A moment bootstrap for the Hubbard model on the zigzag ladder at n = 5/8

Spin-½ electrons move on an infinite one-dimensional lattice. The bonds are of two types:
  α (first neighbours): j–(j+1)
  β (second neighbours): j–(j+2)
Each site has four bonds.

  H = −Σ_bonds t T_ij + Σ_sites U d_i,

with T_ij = Σ_σ (c†_iσ c_jσ + h.c.), n_i = n_i↑ + n_i↓ and d_i = n_i↑ n_i↓. Here t = 1 and U = 1. There are n = 5/8 electrons per site, and e is the ground-state energy per site. Which families of operators raise the lower bound on e most?

Bounds on e are rounded outwards (lower ones down, upper ones up), and a tiny safety margin can shift even round values. Gaps and percentages come from the rounded bounds.

For any operators O_a, the matrix ⟨O_a† O_b⟩ is positive semidefinite. The expectation values (moments) of a ground state averaged over the symmetries of H obey this. So the least energy of all symmetric moments that do, and that have the given density, is a lower bound, which a sum of squares certifies. The equation of motion
  [c_2↑, H] = −[c_0↑ + c_1↑ + c_3↑ + c_4↑] + n_2↓ c_2↑
suggests which O to try.

Positive density matrices on single bonds, kept throughout, give e ≥ −2.43946. At that optimum the amplitudes g = ⟨c†_i↑ c_j↑⟩ around a site have Σg² = 4 × 0.3123² ≈ 0.390, above Pauli's limit ⟨n↑⟩(1 − ⟨n↑⟩) = 0.313 × 0.687 ≈ 0.215. Operators are taken from windows: those of radius 0 to 2, counted in bonds, around the sites 0 1 2 3 hold 4, 8 and 12 sites. Taking as O every c_i and c†_i in the largest window gives −1.66715. That optimum has Σg² = 2 × 0.2673² + 2 × 0.1531² ≈ 0.190. The site is empty, spin up, spin down or doubly occupied with probabilities 0.3894, 0.2981, 0.2981 and 0.0144, for which Cauchy–Schwarz allows 0.2981(√0.3894 + √0.0144)² ≈ 0.165, so no state has these moments. Adding b_iσ = (2n_i,−σ − 1)c_iσ gives −1.59783. With windows of radius 0, 1 and 2 this bound is −1.94193, −1.63278 and −1.59783.

Upper bounds come from trial states. Uncorrelated sites, filled at random so as to minimize just the on-site terms, have energy 0. A Hartree–Fock state with no appreciable local spins and about equal densities on all sites gives e ≤ −1.54915. Matrix-product states of bond dimension 16, 40 and 100 give e ≤ −1.54439, −1.55431 and −1.55639. A gap is the distance from a lower bound to −1.55639, relative to the energy 1.55639 gained over the uncorrelated sites.

Each round now tries every remaining family and keeps the best. One-site operators fill the window of radius 1, and the others that of radius 0, which has 5 bonds. Here a pair i, j is a bond; l is two bonds from i; ñ_i = n_i − 1; S is the spin. Adjoints and all spin components are included. The 3-site ρ is the density matrix of the sites 0 1 2, 0 1 3 and 0 2 4. A ground state also has ⟨[H, O]⟩ = 0, which is tried for number-conserving O of low degree whose equation needs no new moments. Each entry is the rise of the rounded lower bound, in percent of the distance 0.04144 from −1.59783 to the upper bound, and 0 stands for anything under 0.05.
family | new moments at first | round 1 | round 2 | round 3 | round 4 | round 5 | round 6
{n_i, n_i², S_i, c†_i c_j} | 55 | 0 | 0.4 | 0 | 0 | 0 | 0
{c_i c_i, c_i c_j} | 23 | 0 | 0 | 0 | 0.1 | 0.2 | 0
ñ_i c_j | 56 | 2.9 | 2.0 | kept | kept | kept | kept
S_i c_j | 61 | 5.4 | kept | kept | kept | kept | kept
c†_i c_j c_j | 60 | 3.4 | 1.9 | 1.5 | kept | kept | kept
S_i S_j | 7 | 0 | 0 | 0 | 0 | 0 | 0
ñ_i ñ_j | 5 | 0 | 0 | 0 | 0 | 0 | 0
S_i b_j | 61 | 3.2 | 1.3 | 0.4 | 0.2 | 0.3 | 0.3
ñ_i b_j | 56 | 1.6 | 0.5 | 0.3 | 0.3 | 0.2 | 0.3
ñ_i c_l | 22 | 0 | 0 | 0 | 0 | 0 | 0
S_i c_l | 22 | 0.1 | 0.6 | 0.5 | 0.3 | 0.2 | 0.2
3-site ρ | 162 | 2.5 | 1.7 | 0.3 | 0.5 | 0.4 | kept
⟨[H, O]⟩ = 0 | 0 | no equations | no equations | no equations | 1.0 | kept | kept
Once c†_i c_j c_j is in, the gain from ⟨[H, O]⟩ = 0 grows from 0% to 1.0%. Once S_i c_j is in, the gain from S_i c_l grows from 0.1% to 0.6%.

In the ladder each row adds to those above it. The last columns are some uncertified means at one optimum. Sums and limits use their unrounded values.
added | moments | largest matrix | seconds for this solve alone | lower bound | gap | d_i | T_ij on α | T_ij on β | S_i·S_j on α | S_i·S_j on β | Σg² | its Cauchy–Schwarz limit
bonds only | 18 | 4 | <0.1 | −2.43946 | 57% | 0.059 | 1.249 | 1.249 | −0.100 | −0.100 | 0.390 | 0.206
c_i | 27 | 12 | <0.1 | −1.66715 | 7.1% | 0.014 | 1.069 | 0.612 | −0.166 | −0.090 | 0.190 | 0.165
b_i | 45 | 24 | <0.1 | −1.59783 | 2.7% | 0.072 | 1.037 | 0.632 | −0.214 | −0.045 | 0.184 | 0.211
S_i c_j | 106 | 34 | <0.1 | −1.59558 | 2.5% | 0.075 | 1.054 | 0.617 | −0.120 | −0.038 | 0.186 | 0.212
ñ_i c_j | 167 | 44 | <0.1 | −1.59474 | 2.5% | 0.077 | 1.057 | 0.615 | −0.120 | −0.038 | 0.187 | 0.212
c†_i c_j c_j | 237 | 54 | 0.1 | −1.59410 | 2.4% | 0.078 | 1.058 | 0.614 | −0.121 | −0.036 | 0.187 | 0.213
⟨[H, O]⟩ = 0 | 237 | 54 | 0.1 | −1.59369 | 2.4% | 0.080 | 1.060 | 0.613 | −0.119 | −0.037 | 0.188 | 0.213
3-site ρ | 327 | 54 | 0.2 | −1.59351 | 2.4% | 0.080 | 1.061 | 0.613 | −0.119 | −0.037 | 0.188 | 0.213
S_i b_j | 391 | 64 | 0.3 | −1.59338 | 2.4% | 0.080 | 1.061 | 0.613 | −0.119 | −0.037 | 0.188 | 0.213
all the others at once | 518 | 78 | 0.4 | −1.59317 | 2.4% | 0.081 | 1.061 | 0.613 | −0.118 | −0.037 | 0.188 | 0.213

From the bound −1.59338 after round 6, leaving out c_i costs 0.27875; b_i costs 0.00456; c†_i c_j c_j costs 0.00108; S_i c_j costs 0.00096; ñ_i c_j costs 0.00061; ⟨[H, O]⟩ = 0 costs 0.00038; 3-site ρ costs 0.00020; S_i b_j costs 0.00013.

The gap 0.03678 of the best bound splits among the terms of H by the difference of their uncertified means:
term | coefficient per site | mean in the bound | in the best trial state | part of the gap
d_i | 1 | 0.0808 | 0.0824 | 0.002
T_ij on α bonds | −1 | 1.0612 | 1.0522 | 0.009
T_ij on β bonds | −1 | 0.6128 | 0.5866 | 0.026

Result: −1.59317 ≤ e ≤ −1.55639, a gap of 2.4%.